Glauber dynamics of a lattice gas on the stack of honeycomb layers

Every site of the stack of honeycomb layers (each site has 3 in-plane bonds and 2 interlayer bonds) has a particle (●) or none (○). A configuration's weight has a factor 1/4 per in-plane bond with both ends occupied, 3/2 per interlayer bond with both ends occupied and 2 per particle. At rate 1 each site is redrawn given the rest. Bound the generator's least nonzero decay rate Δ, for all large periodic systems whose sides are multiples of 6 cells.

All bounds and ranges are rounded outwards (lower limits down, upper ones up). The percentage width comes from the printed bounds.

Dobrushin's bound. A one-site difference between two coupled copies heals at rate 1. It spreads to a neighbour no faster than its influence, the total variation by which it changes that neighbour's law. So Δ ≥ 1 − Σ influence. Throughout, outside neighbours are treated as independent, even if shared or adjacent, which only adds cases. A site's law, as one neighbour (the partner) changes, with one row for each value of its odds:
other neighbours | odds ●:○ without the partner | P(●) if the partner is ●, ○ | influence
in-plane bond (largest only):
in-plane ●●, interlayer ●● | 9:32 | 9/137, 9/41 | 864/5617
in-plane ●●, interlayer ●○ | 3:16 | 3/67, 3/19 | 144/1273
in-plane ●○, interlayer ●● | 9:8 | 9/41, 9/17 | 216/697
in-plane ●○, interlayer ●○ | 3:4 | 3/19, 3/7 | 36/133
in-plane ●○, interlayer ○○ | 1:2 | 1/9, 1/3 | 2/9
in-plane ○○, interlayer ●● | 9:2 | 9/17, 9/11 | 54/187
in-plane ○○, interlayer ●○ | 3:1 | 3/7, 3/4 | 9/28
in-plane ○○, interlayer ○○ | 2:1 | 1/3, 2/3 | 1/3
interlayer bond:
in-plane ●●●, interlayer ● | 3:64 | 9/137, 3/67 | 192/9179
in-plane ●●●, interlayer ○ | 1:32 | 3/67, 1/33 | 32/2211
in-plane ●●○, interlayer ● | 3:16 | 9/41, 3/19 | 48/779
in-plane ●●○, interlayer ○ | 1:8 | 3/19, 1/9 | 8/171
in-plane ●○○, interlayer ● | 3:4 | 9/17, 3/7 | 12/119
in-plane ●○○, interlayer ○ | 1:2 | 3/7, 1/3 | 2/21
in-plane ○○○, interlayer ● | 3:1 | 9/11, 3/4 | 3/44
in-plane ○○○, interlayer ○ | 2:1 | 3/4, 2/3 | 1/12
Here 1 − (3·1/3 + 2·12/119) is about −0.20, so it fails.

Pairs. Minus the generator is a sum H of projectors hₓ = 1 − (conditional average over site x), which commute unless adjacent, so H² ≥ H + Σ{h,h′} over bonds. Also {h,h′} ≥ −c(h + h′), with c the two sites' maximal correlation given the rest. The largest distinct values:
bond | their odds without each other | joint weights | c²
in-plane | 2:1, 2:1 | [[1,2], [2,1]] | 3²/(3·3·3·3) = 1/9
interlayer | 3:4, 3:4 | [[27,24], [24,32]] | 288²/(51·56·51·56) = 144/14161
So the largest c on each bond equals the largest influence, and this gains nothing on Dobrushin.

Clusters. A semidefinite program shares the products in H² among the bonds and the connected sets of k sites, so that each set's Σb{h,h′} + Σah is ≥ 0 for every boundary. Then Δ ≥ 1 − Σa, summed over the sets that contain a site.
k | shapes | boundary cases | Δ ≥ (each a constant) | Δ ≥ (each a depends on the neighbours) | unknowns in the latter | seconds
2 | 2 | 81 | fails (≈ −0.20) | fails (≈ −0.0061) | 34 | 0.05
3 | 3 | 927 | fails (≈ −0.14) | 0.0236 | 163 | 2
Without the positive products of non-neighbours, k = 3 gives 0.00997.

Upper bound. Δ ≤ ⟨H²⟩/⟨H⟩ for any test function. Take Σεₓuₓ, with u = 1, 0 on ●, ○ and ε changing sign across in-plane bonds only. With dₓ = hₓuₓ, the ratio is 1 + 2Σ_bonds Re(ε*ε′)⟨dd′⟩/Σ_sites |ε|²⟨d²⟩. Each average lies between its extremes over all boundary conditions of a surrounding patch:
patch | ⟨d²⟩ | ⟨dd′⟩ in-plane | ⟨dd′⟩ interlayer | Δ ≤
10 sites (0.03 s) | 0.089 to 0.214 | 0.02 to 0.0665 | −0.0182 to −0.0036 | 0.686
14 sites (0.06 s) | 0.098 to 0.208 | 0.0221 to 0.0647 | −0.018 to −0.004 | 0.643
20 sites (1 s) | 0.105 to 0.2 | 0.0247 to 0.0623 | −0.0176 to −0.0046 | 0.584
Per cell, the last is 1 + (−6·0.0247 − 4·0.0046)/(2·0.2). So 0.0236 ≤ Δ ≤ 0.584, a width of 96% of the upper bound.